Casimir inequalities for a spin-½ Heisenberg branched chain with six sites and two pendant spins per cell

Each cell n ∈ ℤ has spins aₙ, bₙ, cₙ, dₙ, fₙ and gₙ of length ½ (ħ = 1), and

H = Σₙ [2 (aₙ·bₙ + aₙ·cₙ + bₙ·dₙ + cₙ·fₙ + fₙ·aₙ₊₁) + 3 fₙ·gₙ].

Bound the ground-state energy per cell, e, in exact rationals by adding angular momenta.

Bounds and percentage ranges are rounded outwards (lower ends down, upper ends up). The gap and percentages come from the printed bounds.

Averaged over n, let x = ⟨aₙ·bₙ⟩, y = ⟨aₙ·cₙ⟩, z = ⟨bₙ·dₙ⟩, u = ⟨cₙ·fₙ⟩, v = ⟨fₙ·gₙ⟩ and w = ⟨fₙ·aₙ₊₁⟩, so that e = 2x + 2y + 2z + 2u + 3v + 2w. A block here is two groups of spins, with one coupling inside each and one between them. The pairs in a group of total length A add up to [A(A + 1) − Σs(s + 1)]/2, and groups of lengths A ≥ B have a scalar product in [−B(A + 1), AB]. A block's lowest level is a linear inequality on the means, and a linear program combines these.

Single bonds give x ≥ −3/4, y ≥ −3/4, z ≥ −3/4, u ≥ −3/4, v ≥ −3/4 and w ≥ −3/4, so e ≥ −3/2 − 3/2 − 3/2 − 3/2 − 9/4 − 3/2 = −39/4 = −9.75.

Blocks of three spins:
- b₁·(a₁ + d₁) ≥ −½×(1 + 1), so x + z ≥ −1 (the last optimum had −3/2).
- a₂·(f₁ + c₂) ≥ −½×(1 + 1), so y + w ≥ −1 (was −3/2).
- f₁·(c₁ + g₁) ≥ −½×(1 + 1), so u + v ≥ −1 (was −3/2).
- f₁·(g₁ + a₂) ≥ −½×(1 + 1), so v + w ≥ −1 (was −3/2).
Then e = 2(x + z) + y + (y + w) + 2(u + v) + (v + w) ≥ −2 − 3/4 − 1 − 2 − 1 = −27/4 = −6.75. An optimal point is x = −1/4, y = −3/4, z = −3/4, u = −1/4, v = −3/4, w = −1/4. Such blocks of four, five or six gain nothing in x, y, z, u, v and w alone.

All two-group blocks of up to six among seven consecutive spins (ordered a₁, b₁, c₁, d₁, f₁, g₁, a₂, …), with 36 unknowns, stay at −27/4.

From above, take products of blocks in which two groups at full length are coupled to their least total spin. The projection theorem gives the moments, and a bond between blocks has their product. Periods of 1 and 2 cells were searched.
- Single spins, repeated every two cells: point a₁, d₁, f₁, b₂, c₂, g₂ up and b₁, c₁, g₁, a₂, d₂, f₂ down. Then x = −1/4, y = −1/4, z = −1/4, u = −1/4, v = −1/4 and w = −1/4, so e ≤ −13/4 = −3.25.
- Pairs, repeated every cell: couple a₁ with c₁ to a singlet, so that ⟨a₁·c₁⟩ = −3/4; likewise b₁ with d₁; likewise f₁ with g₁. Then x = 0, y = −3/4, z = −3/4, u = 0, v = −3/4 and w = 0, so e ≤ −21/4 = −5.25.
- Up to five spins: nothing lower was found.

Numerically, weighted clusters of 13 spins certify e ≥ −5.858 (0.4 s for the best cluster tried), and a matrix-product state of bond dimension 32 certifies e ≤ −5.844 (1 s). The gap between the rational bounds −27/4 and −21/4 is 1.50, about 26% of |e| ≈ 5.844. By the numerical bounds, the rational lower bound's own error is 59 to 61% of that gap.

The matrix-product state has x = −0.2513, y = −0.6064, z = −0.6787, u = −0.2075, v = −0.6644 and w = −0.1816 (uncertified). Its excess over −27/4 is the sum of each inequality's slack times its multiplier:

inequality | slack | multiplier | product
x + z ≥ −1 | 0.0700 | 2 | 0.1400
y ≥ −3/4 | 0.1436 | 1 | 0.1436
y + w ≥ −1 | 0.2120 | 1 | 0.2120
u + v ≥ −1 | 0.1281 | 2 | 0.2562
v + w ≥ −1 | 0.1540 | 1 | 0.1540

These products, from the rounded means, add up to 0.9058.

With coupling J on the x, y, z, u and w bonds, e = Jx + Jy + Jz + Ju + 3v + Jw. Other blocks then matter too:
- c₁·(a₁ + f₁) ≥ −½×(1 + 1), so y + u ≥ −1.
- f₁·(c₁ + g₁ + a₂) ≥ −½×(3/2 + 1), so u + v + w ≥ −5/4.
- f₁·(c₁ + a₂) ≥ −½×(1 + 1), so u + w ≥ −1.

J | optimal x, y, z, u, v, w | e ≥
0 to 6 | −1/4, −3/4, −3/4, −1/4, −3/4, −1/4 | −9/4 − (9/4)J
6 to 12 | −1/4, −1/2, −3/4, −1/2, −1/4, −1/2 | −3/4 − (5/2)J